A ground-state bootstrap for a spin-½ chain with XIZ, XX and ZZ terms

Each site n ∈ ℤ has a spin ½, with Pauli matrices Xₙ, Yₙ, Zₙ, and

H = Σₙ [−XₙZₙ₊₂ + 0.25 XₙXₙ₊₁ + 0.75 ZₙZₙ₊₁].

Without a trial state, bound ⟨YₙYₙ₊₁⟩ and the energy per site, e, in every translation-invariant ground state.

Bounds are rounded outwards (lower ones down, upper ones up). Widths and percentages come from the printed bounds.

A ground state is stationary and no local operator A can lower its energy, so ⟨[H, A]⟩ = 0 and ⟨A†[H, A]⟩ ≥ 0. Here

[H, Xₙ] = 2i(0.75Zₙ₋₁Yₙ + 0.75YₙZₙ₊₁ − Xₙ₋₂Yₙ),
[H, Yₙ] = 2i(0.25Xₙ₋₁Zₙ − 0.75Zₙ₋₁Xₙ − 0.75XₙZₙ₊₁ + 0.25ZₙXₙ₊₁ + Xₙ₋₂Xₙ − ZₙZₙ₊₂),
[H, Zₙ] = 2i(−0.25Xₙ₋₁Yₙ − 0.25YₙXₙ₊₁ + YₙZₙ₊₂).

A semidefinite program over locally translation-invariant density matrices on four spins gives only ⟨YₙYₙ₊₁⟩ ≥ −1. Each line adds one equation, or the real part of one inequality, rescaled and with its strings translated to the origin. It was picked for its gain and brevity, from up to 12 violated ones tried at that step. Its value at the previous optimum and the program's new bound follow. Any last steps that gained almost nothing are left out.
- A = 2X₁ + X₂ − iY₁Z₂: ⟨2X₁X₂ − 3Y₁Y₂ + 9Z₁Z₂ − 8X₁Z₃ + 3Z₁Z₃ − 4X₁Z₄⟩ ≤ −3 (was 3.00), and now ⟨YₙYₙ₊₁⟩ ≥ −0.893.
- A = Z₁Y₂X₃: ⟨3X₁X₂ − Z₁Z₂ + X₁Y₂Y₃X₄ − 4X₁Z₂X₃X₄ − 3Z₁Y₂Y₃Z₄ + 4Z₁Z₂X₃Z₄⟩ = 0 (was −1.51), and now ⟨YₙYₙ₊₁⟩ ≥ −0.837.
- A = X₁ + 2X₂ − iZ₁Y₂: ⟨2X₁X₂ − 4X₁Z₂ − 3Y₁Y₂ + 9Z₁Z₂ − 8X₁Z₃ + 3Z₁Z₃⟩ ≤ −3 (was −2.51), and now ⟨YₙYₙ₊₁⟩ ≥ −0.824.

Starting afresh from ⟨YₙYₙ₊₁⟩ ≤ 1:
- A = 2X₁ − 2X₂ − iY₁Z₂: ⟨5X₁X₂ − 12Y₁Y₂ − 27Z₁Z₂ + 22X₁Z₃ − 6Z₁Z₃ + 8X₁Z₄⟩ ≥ 6 (was −12.00), and now ⟨YₙYₙ₊₁⟩ ≤ 0.849.
- A = Z₁ − Z₂: ⟨2X₁X₂ + Y₁Y₂ − 4X₁Z₃⟩ ≤ 0 (was 1.52), and now ⟨YₙYₙ₊₁⟩ ≤ 0.823.
- A = Z₁Y₂X₃: ⟨3X₁X₂ − Z₁Z₂ + X₁Y₂Y₃X₄ − 4X₁Z₂X₃X₄ − 3Z₁Y₂Y₃Z₄ + 4Z₁Z₂X₃Z₄⟩ = 0 (was −4.94), and now ⟨YₙYₙ₊₁⟩ ≤ 0.798.

Starting afresh from e ≤ 1.243:
- A = 2Y₂ − iY₁Y₂ + 2iZ₁X₂: ⟨17X₁X₂ − 20X₁Z₂ − 4Y₁Y₂ + 4Z₁X₂ + 35Z₁Z₂ − 4X₁X₃ − 48X₁Z₃ + 16Z₁Z₃⟩ ≤ −12 (was 72.63), and now e ≤ 0.206.
- A = Z₂ + iX₁Y₂ − iY₁X₂: ⟨3X₁X₂ + 4X₁Z₂ + Y₁Y₂ + 5Z₁Z₂ + X₁X₃ − 14X₁Z₃ − 6Z₁Z₃⟩ ≤ −1 (was 9.18), and now e ≤ −0.022.
- A = 3X₁ − iY₁Z₂: ⟨X₁X₂ + 30Z₁Z₂ − 24X₁Z₃ + 9Z₁Z₃ − 12X₁Z₄⟩ ≤ −9 (was 3.27), and now e ≤ −0.092.

The state may be averaged over complex conjugation and over the Pauli strings that commute with H, which settles many equations. With the remaining ones that fit the window (for single strings A within it), and the inequalities of all A on k adjacent spins, the bounds are as follows. Widths are those of e, relative to the estimate |e| ≈ 1.11139 from the trial state below.

spins | k | equations | ⟨YₙYₙ₊₁⟩ | e | width / |e| | time
3 | 1 | 1 | −1 to 1 | −1.243 to 0.001 | 112% | 0.07 s
4 | 2 | 2 | −0.717 to 0.580 | −1.243 to −0.244 | 90% | 0.1 s
5 | 3 | 16 | −0.282 to 0.052 | −1.122 to −0.754 | 33% | 0.6 s
6 | 3 | 57 | −0.270 to 0.026 | −1.11799 to −0.764 | 32% | 7 s

A matrix-product state of bond dimension 32 has ⟨YₙYₙ₊₁⟩ = −0.1222 and proves e ≤ −1.11139. On six spins:

conditions | ⟨YₙYₙ₊₁⟩
equations only | −0.761 to 0.635
equations, k = 1 | −0.761 to 0.631
equations, k = 2 | −0.354 to 0.392
equations, k = 3 | −0.270 to 0.026
e ≤ −1.11139 only | −0.243 to −0.066
equations, k = 3, e ≤ −1.11139 | −0.193 to −0.115

The interval from commutators, of width 0.296, is 1.7 times wider than the one from the trial energy, of width 0.177. On six spins positivity alone gives e ≥ −1.11801, and commutators raise that to −1.11799, closing about 0.3% of its gap to −1.11139. Without a trial state, the best bounds are −0.270 ≤ ⟨YₙYₙ₊₁⟩ ≤ 0.026 and −1.11799 ≤ e ≤ −0.764. They come from the first table's row for six spins. The programs' certificates are not printed.